A band-filling lower bound for the Kondo lattice model on the chain with third-neighbour bonds at n = 1

Spin-½ electrons move on an infinite one-dimensional lattice. Each site i also has a localized spin ½, labelled i′. The bonds are of two types:
  α (first neighbours): j–(j+1), with t = 1
  β (third neighbours): j–(j+3), with t = −0.2
Each site has four bonds.

  H = −Σ_bonds t T_ij + Σ_sites J_K S_i·S_i′,

with T_ij = Σ_σ (c†_iσ c_jσ + h.c.), n_i = n_i↑ + n_i↓ and S_i the spin at i. Here J_K = 0.5. There is n = 1 electron per site, and e is the ground-state energy per site. How well does Pauli's principle for composite fermions bound e?

Bounds are rounded outwards (lower ones down, upper ones up). Gaps and percentages come from the printed numbers.

All sites are equivalent, so a ground state averaged over lattice symmetries and spin rotations has ⟨n_iσ⟩ = 1/2. Let F_i = (S_i′·σ)c_i, with σ the Pauli matrices, and y = S_i·S_i′. Summed over spin, c†F = 2y and F†F = (3/4)n_i − 2y. The mean anticommutators are 1 for c and 3/4 − 2⟨y⟩ for F, with no cross term, and ⟨y⟩ ≥ −3/4 makes the latter at most 9/4. For any μ and λ, H − (μ − 3λ/4)N is a quadratic form in (c, F), and each level ε of the hopping matrix gives it the block [[ε − μ, 0.125 + λ/2], [0.125 + λ/2, λ]]. Since 0 ≤ A†A ≤ {A, A†} for any sum A of these operators, the matching block of occupations lies between 0 and diag(1, 9/4). Its least energy f is the sum of the negative eigenvalues of that diagonal matrix times the form's block. They solve E² − τE + D = 0, with τ the product's trace and D its determinant. With both spins,
  e ≥ μ − 0.75λ + 2 avg f(ε),
where avg is the mean over the levels.

The band is ε = −2 cos k + 0.4 cos 3k. Let w sum the products of t over the walks of j steps from the origin to each site. By j:
    1: 1 on (−1), (1); −0.2 on (−3), (3). Σw² = 2.08.
    2: 2.08 on (0); 0.6 on (−2), (2); −0.4 on (−4), (4); 0.04 on (−6), (6). Σw² = 5.3696.
    3: 2.64 on (−1), (1); −0.48 on (−5), (5); −0.224 on (−3), (3); 0.12 on (−7), (7); −0.008 on (−9), (9). Σw² = 14.52928.
    4: 5.3696 on (0); 1.984 on (−2), (2); −1.256 on (−4), (4); −0.3136 on (−6), (6); 0.208 on (−8), (8); −0.032 on (−10), (10); 0.0016 on (−12), (12). Σw² ≈ 40.145.
The moment M_j = avg ε^j is (−1)^j w at the start, and M_2j = Σw². So M_2 = 2.08, M_4 = 5.3696, M_6 = 14.52928 and M_8 ≈ 40.145, and odd ones vanish. Numbers marked ≈ are rounded from exact fractions, which the later steps use.

A site's |t| add up to 2.4, so x = ε/2.4 lies in [−1, 1], and any polynomial p(x) ≤ f there gives a bound. It suffices that p ≤ 0, p ≤ τ and p² − τp + D ≥ 0, which exact root isolation confirms. The mean of x^j is M_j/2.4^j, shown rounded where it is long.
  μ = 0, λ = 0: τ = ε, D = −9/256, p = −0.967x² + 1.2x − 0.396, and 0 + 2(−0.396 − 0.967 × 13/36) gives e ≥ −1.4904.
  μ = 0, λ = 0: τ = ε, D = −9/256, p = 0.408x⁴ − 1.289x² + 1.2x − 0.334, and 0 + 2(−0.334 − 1.289 × 13/36 + 0.408 × 0.16184) gives e ≥ −1.4669.
  μ = 0, λ = 0: τ = ε, D = −9/256, p = −2.301x⁶ + 3.171x⁴ − 2.304x² + 1.2x − 0.223, and 0 + 2(−0.223 − 2.304 × 13/36 + 3.171 × 0.16184 − 2.301 × 0.076029) gives e ≥ −1.4335.
For the last, with each entry rounded from its exact value:
ε | τ | D | roots | f | p
−2.4 | −2.400 | −0.035 | −2.415, 0.015 | −2.415 | −2.857
−1.8 | −1.800 | −0.035 | −1.819, 0.019 | −1.819 | −1.825
−1.2 | −1.200 | −0.035 | −1.229, 0.029 | −1.229 | −1.237
−0.6 | −0.600 | −0.035 | −0.654, 0.054 | −0.654 | −0.655
0 | 0 | −0.035 | −0.188, 0.188 | −0.188 | −0.223
0.6 | 0.600 | −0.035 | −0.054, 0.654 | −0.054 | −0.055
1.2 | 1.200 | −0.035 | −0.029, 1.229 | −0.029 | −0.037
1.8 | 1.800 | −0.035 | −0.019, 1.819 | −0.019 | −0.025
2.4 | 2.400 | −0.035 | −0.015, 2.415 | −0.015 | −0.457

Upper bounds come from trial states. Uncorrelated sites, filled at random so as to minimize just the on-site terms, have energy −0.375. A Fermi sea among frozen local spins (hardly any net spin) gives e ≤ −1.3673. Matrix-product states of bond dimension 16, 40 and 100 give e ≤ −1.3724, −1.3770 and −1.3782. A gap is the distance from a lower bound to −1.3782, relative to the energy −0.375 + 1.3782 = 1.0032 gained over the uncorrelated sites.

Higher degrees use longer walks:
highest degree allowed | μ | λ | lower bound | gap | seconds
2 | 0 | 0 | −1.4904 | 11% | 0.1
4 | 0 | 0 | −1.4669 | 8.8% | <0.1
6 | 0 | 0 | −1.4335 | 5.5% | 0.1
8 | 0 | 0.01 | −1.4204 | 4.2% | 0.1
12 | 0 | 0.01 | −1.4163 | 3.8% | 0.2
16 | 0.01 | 0.01 | −1.4155 | 3.7% | 0.3
24 | 0 | 0.01 | −1.4151 | 3.7% | 0.7

Bounding the two parts of H separately gives −1.3599 for the free band (at degree 24) and −0.375 for the on-site term, or −1.7349 together, a gap of 36%. The table's last row closes 90% of that. With λ = 0, which leaves out the identity for F†F, degree 24 gives −1.4251 in place of −1.4151.

Anderson's bound instead spreads one cell of H over equivalent terms of an operator h on the sites 0 1 2 4, numbered from 1, and takes its lowest level over all particle numbers. The best weights round to
  h = −(T_12 + T_23)/2 + 0.2 T_24 + 0.5 S_2·S_2′.
With 0, 1, 2, … electrons the lowest levels are about 0.00, −0.95, −1.489, −1.489, −1.489, −1.489, −1.489, −0.95, 0.00. The proved minimum gives e ≥ −1.4888.
Below, J_K varies, and new upper bounds are from mean-field states or uncorrelated sites.
J_K | separate parts | degree 24 | cluster | upper bound
0.125 | −1.4537 | −1.3645 | −1.4708 | −1.3588
0.25 | −1.5474 | −1.3777 | −1.4741 | −1.3606
0.5 | −1.7349 | −1.4151 | −1.4888 | −1.3782
1 | −2.1099 | −1.5552 | −1.5608 | −1.3904
2 | −2.8599 | −2.0057 | −1.9261 | −1.5000
The cluster beats the degree-24 bound at J_K = 2.

Result: −1.4151 ≤ e ≤ −1.3782, a gap of 3.7%. The lower bound comes from band filling at degree 24, by a separate certificate that is not shown. The best mean-field energy found, −1.3673, is too high by 0.0109 to 0.0478.